(s + p)⊗t₁ᵤ pseudo-Jahn–Teller model: bounds on ⟨N⟩

A level |s⟩ (σz = −1) and three degenerate levels |i⟩ (σz = +1) are mixed by three degenerate vibrations aᵢ. Their number of quanta, N = Σaᵢ†aᵢ, has no cut-off, and in units of one quantum
H = N + 0.1σz + Σᵢ(|s⟩⟨i| + |i⟩⟨s|)(aᵢ + aᵢ†).
Enclose ⟨N⟩ in the lowest of the states that H connects to |s⟩ with no quanta.

Bounds are rounded outwards (lower ones down, upper ones up), and pivots are rounded down. Widths come from the printed numbers.

Rotations and reflections leave one state for each N: (Σaᵢ†²)ʲ on the starting state for N = 2j, and Σaᵢ†|i⟩⟨s| on that for N = 2j+1. Raising an |s⟩ state gives Σaᵢaᵢ† = N + 3 as the squared norm, and lowering it gives N. In this chain d(n) = ⟨n|H|n⟩ and β(n) = ⟨n−1|H|n⟩², counting sites from 0.
d(2j) = 2j − 0.1, β(2j) = 2j.
d(2j+1) = (2j+1) + 0.1 = 2j + 1.1, β(2j+1) = 2j+3.
Thus d = −0.1, 1.1, 1.9, 3.1, 3.9, 5.1, 5.9, 7.1, … and β = 0, 3, 2, 5, 4, 7, 6, 9, ….

The lowest state is a trial state for H + εN, whose lowest level therefore obeys E(ε) ≤ E(0) + ε⟨N⟩. So E(0) is needed from above, and E(±ε) from below. The state ψ = (100, −91, 56, −33, 15, −7, 3, −1) has Σψ² = 22790 and Σdψ² = −1000 + 9109.1 + 5958.4 + 3375.9 + 877.5 + 249.9 + 53.1 + 7.1 = 18631, and the links subtract 2(9100√3 + 5096√2 + 1848√5 + 495√4 + 105√7 + 21√6 + 3√9) ≥ 56857.9, so ⟨H⟩ ≤ (18631 − 56857.9)/22790 ≤ −1.6773. Its own value of N, (8281 + 6272 + 3267 + 900 + 245 + 54 + 7)/22790 ≈ 0.835, is no bound.

For ε = 0.05, d(2j) = 2.1j − 0.1 and d(2j+1) = 2.1j + 1.15. For any weight q > 0, a link can lower the energy by at most qψ(n)² + (β/q)ψ(n−1)², by a completed square. So H ≥ diag R, with R(n) = d(n) − q(n) − β(n+1)/q(n+1) and q(0) = 0. The weights q(2j) = 0.625(2j) and q(2j+1) = 0.625(2j+3) give
R(2j) = 2.1j − 0.1 − 0.625(2j) − 1.6 = 0.85j − 1.7,
R(2j+1) = 2.1j + 1.15 − 0.625(2j+3) − 1.6 = 0.85j − 2.325.
Beyond site 7, R(n) ≥ R(9) = 1.075 ≥ x = −1.6375, so there the pivots of H − x, eliminated inwards by p(n) = d(n) − x − β(n+1)/p(n+1), are at least q(n). From q(8) = 5, rounding down:
p(7): 9.0875 − 8/5 → 7.4875
p(6): 7.8375 − 9/7.4875 → 6.6354
p(5): 6.9875 − 6/6.6354 → 6.0832
p(4): 5.7375 − 7/6.0832 → 4.5867
p(3): 4.8875 − 4/4.5867 → 4.0154
p(2): 3.6375 − 5/4.0154 → 2.3922
p(1): 2.7875 − 2/2.3922 → 1.9514
p(0): 1.5375 − 3/1.9514 → 0.0001
All are positive, so E(0.05) ≥ −1.6375.

For ε = −0.05, d(2j) = 1.9j − 0.1 and d(2j+1) = 1.9j + 1.05. The same q gives R(2j) = 0.65j − 1.7 and R(2j+1) = 0.65j − 2.425. Beyond site 7, R(n) ≥ R(9) = 0.175 ≥ x = −1.7211, and from q(8) = 5:
p(7): 8.4711 − 8/5 → 6.8711
p(6): 7.3211 − 9/6.8711 → 6.0112
p(5): 6.5711 − 6/6.0112 → 5.5729
p(4): 5.4211 − 7/5.5729 → 4.165
p(3): 4.6711 − 4/4.165 → 3.7107
p(2): 3.5211 − 5/3.7107 → 2.1736
p(1): 2.7711 − 2/2.1736 → 1.8509
p(0): 1.6211 − 3/1.8509 → 0.0002
So E(−0.05) ≥ −1.7211.

Hence ⟨N⟩ ≥ (−1.6375 + 1.6773)/0.05 = 0.796 and ⟨N⟩ ≤ (−1.6773 + 1.7211)/0.05 = 0.876. With more digits in the energies, and ⟨N⟩ ≈ 0.833 as the scale:
last site kept | ε | lower | upper | width/⟨N⟩
3 | ±0.1 | 0.10 | 1.75 | 2.0
3 | ±0.01 | −6.6 | 8.5 | 18
3 | ±0.001 | −75 | 76 | 181
7 | ±0.1 | 0.77 | 0.91 | 0.17
7 | ±0.01 | 0.820 | 0.847 | 0.032
7 | ±0.001 | 0.76 | 0.91 | 0.18
12 | ±0.1 | 0.77 | 0.91 | 0.17
12 | ±0.01 | 0.827 | 0.841 | 0.017
12 | ±0.001 | 0.8328 | 0.8342 | 0.0017

The curvature −E″(0) ≈ 1.3 adds about 1.3|ε| to the width at small ε, while errors in the energies are divided by |ε|. From the row with last site 12 and ε = ±0.001, 0.8328 ≤ ⟨N⟩ ≤ 0.8342.